The monomer–dimer gas on a three-dimensional net with coordination 2, 3, 4 and 5

The infinite net has sites A, B, C and D in each cell (r₁,r₂,r₃). The bonds are A–B, A–D, A–D(−1,0,−1), B–C(0,−1,0), C–D, C–D(−1,0,0), C–D(0,0,−1) and their translates, where a bare letter means cell 0. Dimers cover bonds, no two sharing a site, with activity z = 2. Bound the pressure p = lim (ln Z)/N per site.

Bounds are rounded outwards (lower ones down, upper ones up), and the gaps between them come from the printed numbers.

By Heilmann–Lieb the matching polynomial's roots are real, with squares x ≤ 4(5 − 1) = 16. So p is the mean of g(x) = ½ ln(1 + 2x), whose derivatives alternate in sign. By Godsil, ⟨xᵏ⟩ counts closed walks of length 2k on the tree of self-avoiding paths.

From A, the paths of 1, 2, … steps number 3, 9, 25, 76, 190, and the closed walks of 2, 4, … steps 3, 3² + 1 + 2×4 = 18, 3³ + 2×3×9 + 1² + 2×4² + 25 = 139, then 1211 and 11292.
From B, the paths of 1, 2, … steps number 2, 5, 20, 52, 148, and the closed walks of 2, 4, … steps 2, 2² + 2 + 3 = 9, 2³ + 2×2×5 + 2² + 3² + 20 = 61, then 504 and 4585.
From C, the paths of 1, 2, … steps number 4, 13, 32, 92, 238, and the closed walks of 2, 4, … steps 4, 4² + 1 + 3×4 = 29, 4³ + 2×4×13 + 1² + 3×4² + 32 = 249, then 2308 and 22365.
From D, the paths of 1, 2, … steps number 5, 13, 37, 94, 280, and the closed walks of 2, 4, … steps 5, 5² + 2×2 + 3×3 = 38, 5³ + 2×5×13 + 2×2² + 3×3² + 37 = 327, then 3015 and 29072.
With three rings of 6 bonds per cell, the mean first departs from that on the tree of all non-reversing paths at k = 6: 166624 − 12×3/4 = 166615.

For k = 0, 1, …, the moments mₖ = ⟨xᵏ⟩ begin 1, 7/2, 47/2, 194, 3519/2, 33657/2, 166615, 3381077/2. The means of (16 − x)xᵏ begin 25/2, 65/2, 182, 2689/2, 22647/2, 102641.

A Gauss, Radau or Lobatto rule replaces the spectrum by a few weighted nodes with the same moments up to order K, fixing none, one or both ends of x's range as nodes. The others are the roots of a polynomial that is orthogonal under the weight which vanishes at those ends. The rule integrates a Hermite interpolant of g, whose remainder has one sign, so rules with a node at 0 give lower bounds and the others upper bounds.
K = 1: Lobatto gives (25/32) g(0) + (7/32) g(16), so p ≥ 0.382.
   Gauss gives g(7/2), so p ≤ 1.040.
K = 2: Radau gives (45/94) g(0) + (49/94) g(47/7), so p ≥ 0.695.
   Radau gives (125/134) g(13/5) + (9/134) g(16) ≈ 0.8510 + 0.1174, so p ≤ 0.969.
K = 3: Lobatto gives (375/896) g(0) + (125/224) g(28/5) + (3/128) g(16) ≈ 0 + 0.6979 + 0.0410, so p ≥ 0.738.
   Gauss, from the roots of 15x² − 149x + 169, gives 0.7003 g(1.306) + 0.2997 g(8.627) ≈ 0.450 + 0.435, so p ≤ 0.885.
K = 4: Radau, from the roots of 507x² − 6397x + 14849, gives 0.29457 g(0) + 0.49928 g(3.0665) + 0.20615 g(9.551) ≈ 0 + 0.490 + 0.309, so p ≥ 0.799.
   Radau, from the roots of 4875x² − 43565x + 42289, gives 0.6530 g(1.108) + 0.3396 g(7.828) + 0.007373 g(16) ≈ 0.381 + 0.478 + 0.013, so p ≤ 0.872.
K = 5: Lobatto, from the roots of 42289x² − 493259x + 1012787, gives 0.2669 g(0) + 0.4915 g(2.660) + 0.2391 g(9.004) + 0.002490 g(16) ≈ 0 + 0.453 + 0.352 + 0.004, so p ≥ 0.809.
   Gauss, from the roots of 2187x³ − 34572x² + 133366x − 78617, gives 0.52293 g(0.7165) + 0.32973 g(4.944) + 0.14734 g(10.15) ≈ 0.2325 + 0.3936 + 0.2253, so p ≤ 0.852.
K = 6: Radau, from the roots of 78617x³ − 1474353x² + 7716077x − 9608554, gives 0.2079 g(0) + 0.4404 g(1.812) + 0.2427 g(6.396) + 0.1090 g(10.55) ≈ 0 + 0.337 + 0.318 + 0.169, so p ≥ 0.824.
   Radau, from the roots of 2162759x³ − 31962079x² + 111988867x − 58429542, gives 0.4887 g(0.6303) + 0.33586 g(4.3947) + 0.1746 g(9.753) + 0.0008291 g(16) ≈ 0.1993 + 0.3831 + 0.2637 + 0.0014, so p ≤ 0.848.

Gaps are relative to the last row's midpoint, p ≈ 0.834, and some odd K are skipped.
K | p ≥ | p ≤ | gap/p
6 | 0.824 | 0.848 | 2.9%
7 | 0.826 | 0.841 | 1.8%
8 | 0.8307 | 0.8389 | 0.98%
10 | 0.8329 | 0.8359 | 0.36%
12 | 0.8338 | 0.8349 | 0.13%
14 | 0.83410 | 0.83453 | 0.052%
15 | 0.83414 | 0.83441 | 0.032%
These rules and 15 exact moments took 1 s. The Mayer series begins 7/2 − 47/2 + 776/3 − 3519 ≈ −3280, with growing terms. Over a range of z, K = 8 gives:
z | p ≥ | p ≤
1/2 | 0.41664 | 0.41687
1 | 0.6059 | 0.6078
2 | 0.8307 | 0.8389
4 | 1.082 | 1.106
8 | 1.350 | 1.403
20 | 1.719 | 1.825

The covered share of the sites is ρ = ⟨zx/(1 + zx)⟩. Its derivatives in x alternate too, and the rules without the top node are Padé approximants. These are the first few.
ρ ≤ 7z/(2 + 7z) = 0.8750
ρ ≥ 49z/(14 + 94z) ≥ 0.4851
ρ ≤ (105z + 338z²)/(30 + 298z + 338z²) ≤ 0.7897
ρ ≥ (3549z + 20950z²)/(1014 + 12794z + 29698z²) ≥ 0.6251
ρ ≤ (15309z + 139215z² + 157234z³)/(4374 + 69144z + 266732z² + 157234z³) ≤ 0.7479
K = 15 gives 0.7042 ≤ ρ ≤ 0.7060. The Bethe approximation, which ignores rings, gives p ≈ 0.83425, and that is not excluded by the bounds.